Temple and Lehmann bounds for a donor with a Gaussian central cell in the s wave

In the continuum in three dimensions, H = −½∇² + V(r) in atomic units, with V(r) = −1/r − 8e^(−4r²). Bound the lowest level E with ℓ = 0, using N-term polynomials in r times r e^(−2.5r) or in r² times r e^(−2.5r²) as reduced radial functions. Errors are relative to the binding energy.

Bounds are rounded outwards (lower ones down, upper ones up), and Temple's parameter ρ is rounded down. Errors and the gap come from the printed numbers.

Temple's bound, E ≥ ⟨H⟩ − σ²/(ρ − ⟨H⟩) with σ² = ⟨H²⟩ − ⟨H⟩², follows from (H − E)(H − ρ) ≥ 0. It needs a ρ above ⟨H⟩ and no higher than the rest of this sector's spectrum. Interval arithmetic shows V ≥ −0.002 − 2.715/r. That Coulomb potential, a constant plus ½[−b/r] with b = 5.43, adds ½[−b²/(2n + 2)²] to that constant for n nodes. It therefore has its second level at −0.002 + ½[−(5.43/4)²] ≈ −0.923, so take ρ = −1. For reference, node counting gives −2.402259 < E < −2.402258. The tables give the N-term Ritz upper bound, that state's variance and Temple bound, and Lehmann's lower bound. Brackets give errors from the middle of the node count's interval.

For u = r e^(−2.5r), Hu/u = 1.5/r − 3.125 − 8e^(−4r²). ⟨1/r⟩ = 5/2 = 2.5 and ⟨e^(−4r²)⟩ ≈ 0.369707, so ⟨H⟩ ≈ −2.33266. The square is 2.25/r² − 9.375/r + 9.765625 − 24e^(−4r²)/r + 50e^(−4r²) + 64e^(−8r²), so ⟨H²⟩ ≈ 28.1250 − 23.4375 + 9.7656 − 34.6994 + 18.4854 + 14.5142 ≈ 12.7533 and σ² ≈ 7.3120. Temple subtracts 7.3120/1.3327 ≈ 5.487.
With u normalized and ru added, the matrices of 1, H and H² are S ≈ [[1, 0.6], [0.6, 0.48]], H ≈ [[−2.33266, −1.41808], [−1.41808, −0.557197]] and G ≈ [[12.7533, −1.32766], [−1.32766, 6.29977]]. From the unrounded entries, Ritz's equation is λ² − 0.206864λ − 5.92669 ≈ 0. Lehmann's bound, the best Temple bound in the span, is the root below ρ of det(G − ρH − λ(H − ρS)), here λ² − 22.8642λ − 92.3450 ≈ 0.
N | Ritz | its σ² | its Temple bound | Lehmann
1 | −2.332 (2.9%) | 7.31 | −7.82 (226%) | −7.82 (226%)
2 | −2.333 (2.9%) | 6.75 | −7.40 (208%) | −3.51 (46%)
3 | −2.361 (1.7%) | 3.03 | −4.59 (91%) | −2.87 (19%)
4 | −2.389 (0.55%) | 0.509 | −2.76 (15%) | −2.496 (3.9%)
6 | −2.40146 (0.033%) | 0.282 | −2.61 (8.6%) | −2.461 (2.4%)
8 | −2.40164 (0.026%) | 0.189 | −2.54 (5.7%) | −2.419 (0.70%)
At N = 8 (1.4 s), the Ritz state's innermost 1% of probability carries 85% of σ², and its outermost 1% carries under 1%. The node count's ρ = −0.2 would take Lehmann's bound to −2.4103 (0.33%).

For u = r e^(−2.5r²), Hu/u = −1/r + 7.5 − 12.5r² − 8e^(−4r²). ⟨1/r⟩ = 2√5/√π ≈ 2.52313, ⟨r²⟩ = 0.3 and ⟨e^(−4r²)⟩ = 5√5/27 ≈ 0.414087, so ⟨H⟩ ≈ −2.085826. The square is 1/r² − 15/r + 56.25 + 25r − 187.5r² + 156.25r⁴ + 16e^(−4r²)/r − 120e^(−4r²) + 200r²e^(−4r²) + 64e^(−8r²), so ⟨H²⟩ ≈ 10.0000 − 37.8470 + 56.2500 + 12.6157 − 56.2500 + 23.4375 + 22.4278 − 49.6904 + 13.8029 + 15.2658 ≈ 10.0123 and σ² ≈ 5.662. Temple subtracts 5.662/1.086 ≈ 5.214.
Adding r²u gives S ≈ [[1, 0.3], [0.3, 0.15]], H ≈ [[−2.08583, −0.681742], [−0.681742, 0.057284]] and G ≈ [[10.0123, 2.879], [2.879, 3.13484]]. From the unrounded entries, Ritz's equation is λ² − 2.55759λ − 9.73761 ≈ 0. Lehmann's is λ² − 0.392351λ − 55.2167 ≈ 0.
N | Ritz | its σ² | its Temple bound | Lehmann
1 | −2.08582 (13%) | 5.661653 | −7.30 (204%) | −7.30 (204%)
2 | −2.0935 (13%) | 5.627 | −7.24 (201%) | −7.24 (201%)
3 | −2.344 (2.4%) | 2.74 | −4.39 (83%) | −4.23 (76%)
4 | −2.344 (2.4%) | 2.77 | −4.41 (84%) | −4.23 (76%)
6 | −2.382 (0.84%) | 2.02 | −3.85 (60%) | −3.71 (54%)
8 | −2.392 (0.43%) | 1.708 | −3.62 (51%) | −3.50 (46%)
At N = 8 (70 ms), the Ritz state's innermost 1% of probability carries 82% of σ², and its outermost 1% carries 1%.

With ρ = −1, the tables give at best −2.419 ≤ E ≤ −2.40164, a gap of 0.72%.